A four-state model of the electric field gradient at N in cis-nitrous acid, bounded by hand

cis-Nitrous acid, HONO, is a chain H–O–N–O′ with dihedral angle τ (0° is cis), with z pointing from O to N and H in the yz plane on the +y side. It has O–H = 0.99 Å, O–N = 1.37 Å, O′–N = 1.18 Å, ∠HON = 106°, ∠O′NO = 114° and τ = 0°. Take the Coulomb Hamiltonian Ĥ of 8 electrons (16 more are frozen) in 8 orbitals: 1a″² 9a′² 2a″² 10a′² of Hartree–Fock (RHF) in cc-pVDZ, and the span of their 4 most occupied MP2 natural virtuals. A is the electric field gradient at N, Σq(3x² − r²)/r⁵ over all other charges q, about that nucleus (in a.u.).

Keep only the RHF determinant Φ and the normalized parts 2a″ 10a′ → 3a″ 11a′ of ĤΦ, 1a″ → 3a″ of AΦ and 1a″² → 3a″² of ĤΦ. In that order, rounding defines a finite model. With rows separated by semicolons, the energy above Φ's, in 0.01 Eh, is
H = [0, 15, 0, 13; 15, 130, −14, 0; 0, −14, 65, −1; 13, 0, −1, 112],
and A = 1.158 + 0.1B, with
B = [0, 0, 16, 0; 0, −15, 0, 0; 16, 0, −10, 16; 0, 0, 16, −20].
Enclose ⟨B⟩ in the lowest eigenvector ψ of H, whose eigenvalue is E₀. Bounds are rounded outwards.

The bounds on s² and 2sΔ, and the second proof's energy U, are rounded up before they are used. Widths and the percentage come from the printed numbers.

Without its first row and column, H has Gershgorin discs that start at 130 − 14 = 116, 65 − 14 − 1 = 50 and 112 − 1 = 111. By interlacing, its second eigenvalue is at least β = 50. The discs of B give −42 ≤ B ≤ 22. A trial vector with mean energy U and variance σ² is within an angle of ψ whose sine s obeys s² ≤ σ²/(σ² + (β − U)²). If B has mean b and variance Δ² in it, splitting ψ along and across it gives b − 2sΔ − s²(b + 42) ≤ ⟨B⟩ ≤ b + 2sΔ + s²(22 − b).

Φ itself has U = b = 0, σ² = 15² + 13² = 394 and Δ² = 16² = 256. So s² ≤ 394/(394 + 50²) ≈ 0.137, 2sΔ ≤ 11.9, and ⟨B⟩ lies in [−18, 15].

First-order perturbation theory gives (1, −15/130, 0/65, −13/112), and 20 times that rounds to v = (20, −2, 0, −2). Then v·v = 408, Hv = (−56, 40, 30, 36) and Bv = (0, 30, 288, 40), so U = −1272/408 ≈ −3.11765, σ² = 6932/408 − U² ≈ 7.2705, b = −140/408 ≈ −0.343 and Δ² = 85444/408 − b² ≈ 209.3. So s² ≤ 7.2705/(7.2705 + 53.118²) ≈ 0.00258, 2sΔ ≤ 1.47, and ⟨B⟩ lies in [−2.0, 1.2].

Correcting each entry but the first by its residual over H_ii − U gives (20, −2 − 33.8/133.1, −30/68.1, −2 − 29.8/115.1), and 5 times that rounds to v = (100, −11, −2, −11). Then v·v = 10246, Hv = (−308, 98, 35, 70) and Bv = (−32, 165, 1444, 188), so U = −32718/10246 ≈ −3.193246, σ² = 110593/10246 − U² ≈ 0.59695, b = −9971/10246 ≈ −0.973 and Δ² = 2148729/10246 − b² ≈ 208.8. So s² ≤ 0.59695/(0.59695 + 53.193²) ≈ 0.000211, 2sΔ ≤ 0.420, and ⟨B⟩ lies in [−1.41, −0.54].

A second proof needs no gap. If H + λB − L is positive, its mean in ψ gives λ⟨B⟩ ≥ L − E₀ ≥ L − U, with U = −3.1932 from the last v. Each L is just under the lowest eigenvalue of H + λB, found numerically, at the best of 12 round λ of each sign. For λ = 0.05 and L = −3.2645 that matrix is [3.2645, 15, 0.8, 13; 15, 132.5145, −14, 0; 0.8, −14, 67.7645, −0.2; 13, 0, −0.2, 114.2645]. Eliminating from the last row up, exactly but shown rounded, leaves [1.78548, 15, 0.82275; 15, 132.5145, −14; 0.82275, −14, 67.76415], then [1.77549, 15.16998; 15.16998, 129.62212], and finally 1.77549 − 15.16998²/129.62212 ≈ 0.0001. All pivots are positive, so ⟨B⟩ ≥ (−3.2645 + 3.1932)/0.05 = −1.426.

For λ = −0.05 and L = −3.1495 that matrix is [3.1495, 15, −0.8, 13; 15, 133.8995, −14, 0; −0.8, −14, 68.6495, −1.8; 13, 0, −1.8, 116.1495]. Eliminating from the last row up, exactly but shown rounded, leaves [1.69448, 15, −0.59854; 15, 133.8995, −14; −0.59854, −14, 68.6216], then [1.68926, 14.87789; 14.87789, 131.04326], and finally 1.68926 − 14.87789²/131.04326 ≈ 0.0001. All pivots are positive, so ⟨B⟩ ≤ (−3.1495 + 3.1932)/(−0.05) = −0.874.

The second proof's interval is 1.6 times narrower than the first proof's best. Together they put ⟨B⟩ in [−1.41, −0.874], and this model's ⟨A⟩ in [1.017, 1.0706] a.u. Diagonalization (uncertified) gives E₀ = −3.1990, a second eigenvalue of 62.3 against β = 50, and ⟨B⟩ = −1.149, of whose size the width is 47%. With all ¹A′ states of these orbitals, ⟨A⟩ would be 0.97; the bounds cover neither the truncation nor the rounding.